Searching for the best lower bound from a fixed number of operators: 4 electrons in 4 orbitals of the molecule C=C1OB1F with its B–F bond stretched to 1.75 Å

The molecule C₂H₂BFO (SMILES C=C1OB1F, with its heavy atoms numbered from the left), with its B–F bond stretched from 1.30 to 1.75 Å. We keep 4 electrons in 4 atom-centred combinations of RHF/6-31G orbitals, and freeze the other 32. They are 1 = sp(B→F), 2 = sp(F→B), 3 = p(O), 4 = p(B).

Let a_p and b_p remove an up and a down electron from orbital p, and E_pq = a_p†a_q + b_p†b_q. Then H = Σ h_pq E_pq + ½ Σ (pq|rs) (E_pq E_rs − δ_qr E_ps) is defined by these rounded integrals, with h_pq = h_qp and (pq|rs) = (qp|rs) = (rs|pq). Any others are set to zero. That can drop small repulsion integrals, apart from their mean field, which we add to h. With that and the rounding, this H is only a model of the active space. Energies are in millihartree.
h11 = −1459, h22 = −1964, h33 = −1677, h44 = −1267, h12 = −286, h34 = −110
(11|11) = 599, (11|22) = 438, (11|33) = 294, (11|44) = 473, (22|22) = 1048, (22|33) = 194, (22|44) = 322, (33|33) = 767, (33|44) = 318, (44|44) = 501
(12|12) = 12, (13|13) = 2, (14|14) = 50, (24|24) = 2, (34|34) = 4
(11|12) = 24, (11|34) = −5, (22|12) = −12, (22|34) = −9, (33|12) = −6, (33|34) = −10, (44|12) = 6
(13|14) = −4

E₀ is the lowest energy of this finite-basis H for 4 electrons with total spin 0. ⟨H⟩ is linear in the moments γ_pq = ⟨E_pq⟩ and Γ(pq|rs) = ⟨E_pq E_rs⟩ − δ_qr γ_ps, the spin-free one- and two-electron reduced density matrices (RDMs). As H is real, we can take the state to be real, with γ_pq = γ_qp and Γ(pq|rs) = Γ(rs|pq) = Γ(qp|sr). Minimizing ⟨H⟩ over all values of the moments that meet a chosen set of necessary conditions is a semidefinite program, and gives a lower bound (the variational 2-RDM method, or bootstrap).

Our operators are the excitations E_pq, the triplet excitations M_pq = √6 b_p†a_q, the singlet pairs S_pq = b_q a_p + b_p a_q, the triplet pairs T_pq = √6 a_q a_p, the hole pairs S† and T†, and c_p = √2 a_p and c†. The square roots only clear fractions. Averaging a state over all directions of its spin leaves γ and Γ unchanged, so we always do so, for trial states too. Then γ and Γ determine the averages of our operators' products. Normal ordering gives
⟨E_pq†E_rs⟩ = δ_pr γ_qs + Γ(qp|rs)
⟨M_pq†M_rs⟩ = 3δ_pr γ_qs − Γ(qp|rs) − 2Γ(qs|rp)
⟨S_pq†S_rs⟩ = Γ(pr|qs) + Γ(ps|qr)
⟨T_pq†T_rs⟩ = Γ(pr|qs) − Γ(ps|qr)
For holes, add 2δ_pq w_rs + 2δ_rs w_pq − δ_ps w_rq − δ_rq w_ps to each Γ(pq|rs), where w = δ − γ.

The N-representability conditions that we impose are:
- Sum rules, two for the number of electrons and one for the total spin: R = Σ γ_pp − 4, R_pq = Σ_r Γ(pq|rr) − 3γ_pq and V_pq = Σ_r Γ(pr|rq) are zero.
- Box bounds: 0 ≤ γ_pp ≤ 2, 0 ≤ Γ(pp|qq) ≤ 4, and any other γ is within ±1 and Γ within ±2.
- ⟨A†A⟩ ≥ 0 for each single operator A above.
- The square O†O has ⟨O†O⟩ ≥ 0 for every real combination O of the operators in a chosen basis, so that their moment matrix ⟨A†B⟩ is positive semidefinite. It has a block for each type of operator, and the constant 1 counts as type E. Complete blocks give the P (S, T), Q (S†, T†) and G (E, M) conditions.

This H is small enough to diagonalize, so we do that first. To make a trial state, we take the main kets of the exact lowest state, and optimize and round their amplitudes. This trial state, which we don't normalize, gives an upper bound. In its kets, pq creates the singlet pair a_p†b_q† + a_q†b_p†, and pp creates a_p†b_p†.
ψ = 200|22 33⟩ + 140|12 33⟩ + 82|22 34⟩ + 56|12 34⟩ + 53|11 33⟩ + 20|11 34⟩ + 16|22 44⟩ + 10|12 44⟩ + 4|11 44⟩ + 2|14 23⟩
Its energy is U ≈ −5234.796, and its correlation energy, counted from the determinant of its most occupied natural orbitals, is 24. The orbitals hold 0.54, 1.46, 1.75 and 0.25 electrons. By the gap we mean U minus the lower bound, and by a gain or loss a rise or fall of the lower bound. We also solve with complete blocks beforehand, and use that bound and E₀ to judge our progress and decide when to stop.

We start with these operators in the basis:
Complete blocks: M, S, T
The bound is then −5245.07.

We may add 12 operators, and want the smallest gap. We first choose them greedily. At each step we look for single operators or small groups that would rule out the current minimizer, and shortlist them, mainly by cheap estimates that use ψ. We try each candidate by solving again, and keep the one that raises the bound most per operator. Those that we show or work through are picked afterwards: the winner, and a sample that favours large gains and violations. Choices are made before rounding, and ties or very near ties are broken arbitrarily. Gains, losses and computed bounds follow from the rounded gaps, so a very small gain or loss shows as zero. Moments, matrix entries, weights and other diagnostics are each rounded from unrounded values, so they can disagree in the last digits, or show as zero when small. Numbers are computed in floating point unless they are called proved. Proved bounds are rounded outwards, and the windows between them come from the printed numbers, as do percentages. By the minimizer we mean the optimal moments, taken near their analytic centre if they aren't unique.

The dual solution is a certificate: it writes ⟨H⟩ as the bound plus nonnegative terms, such as weighted squares. A term's slack is its value in ψ, so the slacks add up to the gap and show where the bound, or ψ, falls short. In a tight certificate, an operator's square can therefore have a large weight only if the operator nearly annihilates ψ. A certificate's split into squares isn't unique, so squares that we quote in different places can come from different splits. If a square averages to −v at the minimizer, forcing it up to zero should raise the bound by about kv²/2, where k is its stiffness. A new operator often gains more than that, since it allows other squares too. One extra solve gives the stiffness of every square: 1/k = gᵀ(∇²Φ)⁻¹g, where g is the gradient of that average with respect to the independent moments, and Φ = −μ Σ log det is the interior-point solver's barrier, summed over the blocks and scalar inequalities, at the central path's point with μ = gap/200.

Step 1. The gap is 10.27. We try 13 candidates, and show 8.
Slack in each block or other part of the certificate, leaving out any that rounds to zero: single operators 2.3, M 7.3, S 0.7.
The off-diagonal moments that lower the minimizer's energy most, relative to ψ, are γ34 = 0.68 (0.65 in ψ; coefficient −220 in ⟨H⟩, counting every term with this moment), Γ(22|34) = 1.07 (0.95 in ψ; coefficient −18 in ⟨H⟩) and Γ(11|12) = 0.165 (0.178 in ψ; coefficient 48 in ⟨H⟩).
add | lowest eigenvector of the enlarged matrix | eigenvalue −v | eigenvector's square in ψ | k | kv²/2 | gain
E11, E21, E33 | 0.6 E11 + 0.6 E21 − 0.5 E33 | −0.020 | 0.049 | 1100 | 0.22 | 0.17
E11, E33, E34 | 0.8 E34 − 0.4 E33 + 0.3 E11 | −0.022 | 0.029 | 1500 | 0.36 | 0.47
E22, E34, E44 | 0.8 E34 + 0.5 E44 − 0.4 E22 | −0.013 | 0.054 | 770 | 0.07 | 0.05
S11†, S12† | 0.8 S12† + 0.6 S11† | −0.026 | 0.0018 | 5800 | 2.0 | 1.98
S11†, S22† | S22† − 0.2 S11† | −0.044 | 0.0010 | 3900 | 3.8 | 4.33
S12†, S22† | S22† + 0.3 S12† | −0.042 | 0.0021 | 4300 | 3.8 | 5.11
S33†, S34† | S33† + 0.3 S34† | −0.040 | 0.0024 | 4400 | 3.5 | 4.28
S33†, S44† | S33† − 0.1 S44† | −0.032 | 0.0025 | 4200 | 2.2 | 3.06
We keep S12† and S22†. The operator S12† + 1.7 S22† puts an electron into the bonding combination of sp(B→F) and sp(F→B), φ1 + 1.7φ2 (where φ_p is orbital p), which already holds 1.98 electrons. So its square averages to only 0.12 in ψ, against 0.95 for S12† alone. The new certificate has S12† in the square of S22† + 0.37 S12†, with weight 233, and its cross terms with S12† supply −348 of the coefficient −572 of γ12 in ⟨H⟩.

Step 2. The gap is 5.16. We try 11 candidates, and show 7.
Slack by part: single operators 0.2, M 4.9, S 0.1.
Terms with most slack, taking at most one from each block: the square of M14 + 0.71 M24 + 0.69 M31 − 0.53 M13 + … with weight 24 has 2.3.
(a) The minimizer has Γ(11|34) = 0.23 (0.35 in ψ; coefficient −10 in ⟨H⟩) and Γ(11|33) = 1.03 (0.95 in ψ). For A = E11, B = E33, C = E34 and D = E21,
⟨A†A⟩ = γ11 + Γ(11|11) = 0.61
⟨A†B⟩ = Γ(11|33) = 1.03, ⟨B†B⟩ = γ33 + Γ(33|33) = 3.17
⟨A†C⟩ = Γ(11|34) = 0.23, ⟨B†C⟩ = γ34 + Γ(33|34) = 1.29, ⟨C†C⟩ = γ44 + Γ(34|43) = 0.55
⟨A†D⟩ = Γ(11|12) = 0.18, ⟨B†D⟩ = Γ(12|33) = 1.56, ⟨C†D⟩ = Γ(12|34) = 0.70, ⟨D†D⟩ = γ11 + Γ(12|21) = 1.01
So O = A − B + 0.9C + 0.7D has ⟨O†O⟩ = −0.30, against 0.078 in ψ.
Adding E11, E21, E33 and E34 would give the enlarged matrix the lowest eigenvalue −0.087, whose eigenvector's square has stiffness 760, which suggests a gain of 2.9. They gain 2.34.
(b) The minimizer has Γ(22|34) = 1.093 (0.95 in ψ; coefficient −18 in ⟨H⟩), Γ(22|44) = 0.50 (0.37 in ψ), γ22 = 1.46, γ44 = 0.278, Γ(22|22) = 0.98, Γ(34|43) = 0.27, Γ(34|44) = 0.034 and Γ(44|44) = 0.01. For O = E34 + 0.7 E44 − 0.6 E22,
⟨O†O⟩ = [γ44 + Γ(34|43)] + 0.49[γ44 + Γ(44|44)] + 0.36[γ22 + Γ(22|22)] + 1.4Γ(34|44) − 1.2Γ(22|34) − 0.84Γ(22|44) = 0.548 + 0.141 + 0.878 + 0.048 − 1.312 − 0.420 = −0.117, against 0.11 in ψ.
Adding E22, E34 and E44 would give eigenvalue −0.060 and stiffness 630, so we expect 1.1. They gain 0.85.
Gains from other candidates: E11, E33 and E34 → 1.42; S11† → 0.12; S33† → 0.00; S33† and S34† → 0.15; S33† and S44† → 0.15.
We keep E11, E21, E33 and E34. The operator E33 − 2.7 E34 takes an electron from the antibonding combination of p(O) and p(B), φ3 − 2.7φ4, which holds only 0.008 electrons. So its square averages to only 0.080 in ψ, against 3.3 for E33 alone. The new certificate has E33 in the square of E34 − 0.71 E33 + 0.45 E11 + 0.37 E21, with weight 37, and its cross terms with E33 supply −52 of the coefficient −220 of γ34 in ⟨H⟩.

Step 3. The gap is 2.823. We try 15 candidates, and show 10.
Slack by part: single operators 0.68, E 0.26, M 1.38, S 0.25, S† 0.01, T 0.24.
Terms with most slack: the square of M32 + 0.94 M31 + 0.54 M41 + 0.27 M42 + … with weight 16 has 0.9; the square of S33† with weight 38 has 0.7.
(a) The minimizer has γ11 = 0.544 (0.540 in ψ) and Γ(11|12) = 0.1750 (0.1775 in ψ; coefficient 48 in ⟨H⟩). For A = S12† and B = S11†,
⟨A†A⟩ = 2 − γ11 − γ22 + Γ(11|22) + Γ(12|21) = 0.948
⟨A†B⟩ = −2γ12 + 2Γ(11|12) = −1.369, ⟨B†B⟩ = 4 − 4γ11 + 2Γ(11|11) = 1.955
So O = A + 0.7B has ⟨O†O⟩ = −0.011, against 0.0005 in ψ.
Adding S11† would give eigenvalue −0.0090 and stiffness 38000, so we expect 1.5. It gains 0.656.
(b) The minimizer has Γ(33|33) = 1.47 (1.51 in ψ) and Γ(22|34) = 0.984 (0.954 in ψ; coefficient −18 in ⟨H⟩). For A = E11, B = E22, C = E33 and D = E43,
⟨A†A⟩ = γ11 + Γ(11|11) = 0.608
⟨A†B⟩ = Γ(11|22) = 0.4739, ⟨B†B⟩ = γ22 + Γ(22|22) = 2.436
⟨A†C⟩ = Γ(11|33) = 0.9583, ⟨B†C⟩ = Γ(22|33) = 2.5185, ⟨C†C⟩ = γ33 + Γ(33|33) = 3.201
⟨A†D⟩ = Γ(11|34) = 0.338, ⟨B†D⟩ = Γ(22|34) = 0.984, ⟨C†D⟩ = Γ(33|34) = 0.613, ⟨D†D⟩ = γ33 + Γ(34|43) = 1.990
So O = A + B − C − 0.34D has ⟨O†O⟩ = −0.013, against 0.017 in ψ.
Adding E22 and E43 would give eigenvalue −0.0085 and stiffness 58000, so we expect 2.1. They gain 1.558, and separately they gain 0.141 and 0.140.
Gains from other candidates: E12 and E44 → 1.451; E22 → 0.141; E22, E43 and E44 → 1.684; E22 and E44 → 1.354; E43 → 0.140; E44 → 0.580; S33† → 0.167; S44† → 0.410.
We keep E22 and E43. The sum E11 + E22 counts the electrons in sp(B→F) and sp(F→B) together, and that number fluctuates much less than its parts: its variance is 0 in ψ, against 0.32 for E22 alone. The new certificate has E22 in the square of E33 − 0.87 E34 − 0.72 E11 − 0.58 E22 + …, with weight 126.

Step 4. The gap is 1.265. We try 12 candidates, and show 9.
Terms with most slack: the square of E33 − 0.87 E34 − 0.72 E11 − 0.58 E22 + … with weight 126 has 0.33; the square of T24 − 0.96 T13 + 0.72 T14 + 0.05 T23 with weight 4.7 has 0.32; the square of S44 − 0.53 S34 + 0.16 S11 − 0.15 S12 + … with weight 71 has 0.27.
Off the diagonal, the energy is lowered most by Γ(14|14) = −0.010 (0.000 in ψ; coefficient 50 in ⟨H⟩), Γ(14|41) = −0.080 (−0.071 in ψ; coefficient 50 in ⟨H⟩) and Γ(22|34) = 0.967 (0.954 in ψ; coefficient −18 in ⟨H⟩).
The minimizer has Γ(14|32) = −0.288 (−0.281 in ψ; coefficient 0 in ⟨H⟩) and Γ(14|41) = −0.080 (−0.071 in ψ; coefficient 50 in ⟨H⟩). For A = E14, B = E23 and C = E24,
⟨A†A⟩ = γ44 + Γ(14|41) = 0.174
⟨A†B⟩ = Γ(14|32) = −0.2881, ⟨B†B⟩ = γ33 + Γ(23|32) = 0.464
⟨A†C⟩ = Γ(14|42) = −0.110, ⟨B†C⟩ = γ34 + Γ(23|42) = 0.185, ⟨C†C⟩ = γ44 + Γ(24|42) = 0.079
So O = A + 0.8B − 0.4C has ⟨O†O⟩ = −0.0078, against 0.015 in ψ.
Adding E14, E23 and E24 would give eigenvalue −0.0046 and stiffness 19000, so we expect 0.20. They gain 0.131, though none of them helps alone.
Other candidates:
add | eigenvector | −v | in ψ | k | kv²/2 | gain
1 | 0.5 E11 + 0.5 E22 − 0.3 E33 − 0.6 + … | −0.00064 | 0.00041 | 590000 | 0.12 | 0.126
E12 | 0.6 E21 − 0.5 E22 − 0.4 E34 − 0.2 E12 + … | −0.0041 | 0.0013 | 14000 | 0.12 | 0.163
E44 | 0.6 E11 − 0.5 E33 + 0.5 E22 − 0.4 E44 + … | −0.0018 | 0.00028 | 61000 | 0.10 | 0.126
S11† | 0.8 S12† + 0.5 S11† + 0.3 S22† | −0.00090 | 0.00015 | 50000 | 0.020 | 0.024
S11†, S33†, S34† | 0.7 S33† + 0.5 S12† + 0.4 S22† + 0.2 S11† + … | −0.018 | 0.0008 | 330 | 0.053 | 0.378
S33† | 0.8 S22† + 0.6 S33† + 0.3 S12† | −0.012 | 0.0055 | 270 | 0.019 | 0.041
S34† | 0.9 S22† + 0.3 S12† − 0.05 S34† | −0.0012 | 0.0012 | 76000 | 0.055 | 0.180
S44† | 0.9 S22† + 0.4 S12† + 0.03 S44† | −0.0024 | 0.0024 | 98000 | 0.28 | 0.369
We keep S44†, which puts a singlet pair into p(B).

With 9 operators added, the bound is −5235.692 and the gap is 0.896. We stop here, because the gap is already small enough. From now on we allow only 9 operators, instead of 12.

Later choices can make earlier ones redundant, so we next try swaps. We take out each of the added operators in turn, try up to 20 likely others in its place, and list the best of them. For up to seven rounds we make the best swap, unless it gains very little. After the first round, a table may show only the best swap and a random sample of the others.

Swap 1. The gap is 0.896.
Slack by part: single operators 0.01, E 0.21, M 0.17, S 0.08, S† 0.14, T 0.29.
Terms with most slack: the square of T13 − 0.97 T14 − 0.85 T24 − 0.08 T23 with weight 4.5 has 0.28; the square of E33 − E34 − 0.67 E11 − 0.54 E22 + … with weight 124 has 0.21; the square of S22† + 0.37 S12† + … with weight 225 has 0.14.
Off the diagonal, the energy is lowered most by Γ(14|41) = −0.077 (−0.071 in ψ; coefficient 50 in ⟨H⟩), Γ(14|14) = −0.005 (0.000 in ψ; coefficient 50 in ⟨H⟩) and Γ(22|34) = 0.965 (0.954 in ψ; coefficient −18 in ⟨H⟩).
take out | gap without it | put in | gap then
E11 | 3.19 | S33† | 1.746
E21 | 1.219 | E12 | 1.050
E22 | 2.347 | S33† | 1.301
E33 | 3.33 | S33† | 2.312
E34 | 2.405 | E12 | 1.820
E43 | 2.124 | 1 | 1.023
S12† | 7.24 | S11† | 1.237
S22† | 7.24 | E12 | 3.92
S44† | 1.265 | S34† | 1.085
These swaps would gain very little, if anything, so we stop.

A greedy search favours the blocks that it has already opened. So for each block that lacks more than 4 operators at the start, we also try filling it first, and using the others only once it stops gaining. In both stages we undo any last steps that gain little per operator. These are the operators picked, with the gap after each:
Block E first: E11, E21, E33 and E34 → 9.06; E43 → 7.51; E12, E22 and E44 → 0.943.
Block S† first: S12† and S22† → 5.16; S11† → 5.04; E11, E21, E33 and E34 → 2.167; E22 and E43 → 1.241.
Block T† first: we find no operator or small group in it that is worth adding.
We also try a beam search, with a tighter shortlist. It extends each basis by only its most promising candidates, and keeps the best four such bases of each size, counting those with equal gaps as one. It ends with the same operators as the greedy search.

We can also work downwards, by completing blocks and then repeatedly dropping the new operators that the certificate needs least, until few enough are left:
blocks completed | new operators | gap with them all | left after pruning | gap
all | 41 | 0.450 | 1, E11, E12, E21, E22, E44, S12†, S22†, S44† | 0.748
We also try completing block E or block S†, but even that doesn't beat the greedy choice, so we don't prune them.

The best choice that we kept is the constant, E11, E12, E21, E22, E44, S12†, S22† and S44†, with a gap of 0.748 against the greedy 0.896. It has 6 operators in common with the greedy choice.

Completing every block, which gives all of P, Q and G, would leave a gap of 0.450. Adding the T1 and T2 conditions as well, ⟨O†O + OO†⟩ ≥ 0 for every cubic O, would leave 0.073.

For a proof in whole numbers, we take the conditions that we chose, and leave out operators or split blocks wherever that loses little. We then search for whole numbers near their sum-of-squares certificate for 100⟨H⟩, by lattice reduction and simulated annealing, having found nothing good enough for 20⟨H⟩ or 40⟨H⟩. Each Gram matrix Z below is given by its lower triangle. It is positive semidefinite, since in Gaussian elimination every pivot is positive, and so Σ Z_AB ⟨A†B⟩ ≥ 0.

1: 114119
E11: −57639 35889
E22: −56454 21213 35795
E21: −847 10755 −10710 15749
E12: 186 −2613 2621 −3839 937
E44: −447 1226 −858 1530 −372 151
Pivots: 114119, 6777, 2.5, 0.20, 0.03, 0.23

M34: 18939
M44: 3643 10768
M43: −40 −4045 1620
M11: −66 −724 257 1195
M21: 251 −624 239 1119 1183
M12: −239 638 −251 −921 −903 736
M22: 35 654 −244 −557 −623 476 370
Pivots: 18939, 10067, 0.82, 162, 26, 8.9, 0.03

M32: 851
M14: 22 232
M42: 313 −20 120
M13: 0 −104 12 52
M31: 8 42 0 −30 38
M41: 26 62 0 −30 17 23
M23: 16 −26 8 20 −22 −10 16
Pivots: 851, 231, 1.5, 5.0, 6.0, 0.09, 0.08

S12: 4224
S11: −2316 2981
S22: −2338 865 1396
S44: −134 1343 −228 1304
S34: 36 −182 12 −309 553
S33: −33 5 24 40 −206 82
Pivots: 4224, 1711, 0.33, 202, 359, 0.03

S22†: 15554
S12†: 5820 2178
S44†: 278 104 5
Pivots: 15554, 0.27, 0.03

Single squares, with |O|² = O†O: 5017|T34†|²
Sum rules: −78186 R + 3071 R11 − 1088 R12 − 5375 R22 + 26509 R33 − 966 R34 + 40839 R44 − 11387 V11 + 56 V12 − 10810 V22 + 11677 V33 − 210 V34 + 13746 V44
Subtract the averages of all these from 100⟨H⟩. For example, these coefficients of 100⟨H⟩ split as follows:
γ12: −57200 = −27968 (E) − 9216 (M) − 23280 (S†) + 3264 (sum rules)
γ34: −22000 = −24894 (M) + 2898 (sum rules) − 4 (remainder)
Γ(11|12): 4800 = 16284 (E) − 1188 (M) − 9264 (S) − 1032 (sum rules)
Γ(12|21): 1200 = 16686 (E) + 309 (M) + 4224 (S) + 2178 (S†) − 22197 (sum rules)
Γ(12|22): −2400 = −16178 (E) + 882 (M) − 9352 (S) + 23280 (S†) − 1032 (sum rules)
Γ(12|33): −1200 = −112 (M) − 1088 (sum rules)
Γ(14|41): 5000 = 2641 (M) + 2359 (sum rules)
Γ(22|34): −1800 = −834 (M) − 966 (sum rules)
Γ(33|34): −2000 = −824 (S) − 1176 (sum rules)
The remainder is −523557 − 4γ34, which by the box bounds is at least −523561.
So E₀ ≥ −523561/100. The computed bound was −5235.544, so this shorter proof gives up 0.066.

With the trial state, we have proved −5235.610 ≤ E₀ ≤ −5234.795, a window of 0.815, or 3.4% of ψ's correlation energy. Our earlier diagonalization gave E₀ ≈ −5234.869, so the lower bound is off by 0.741 and the upper by 0.074.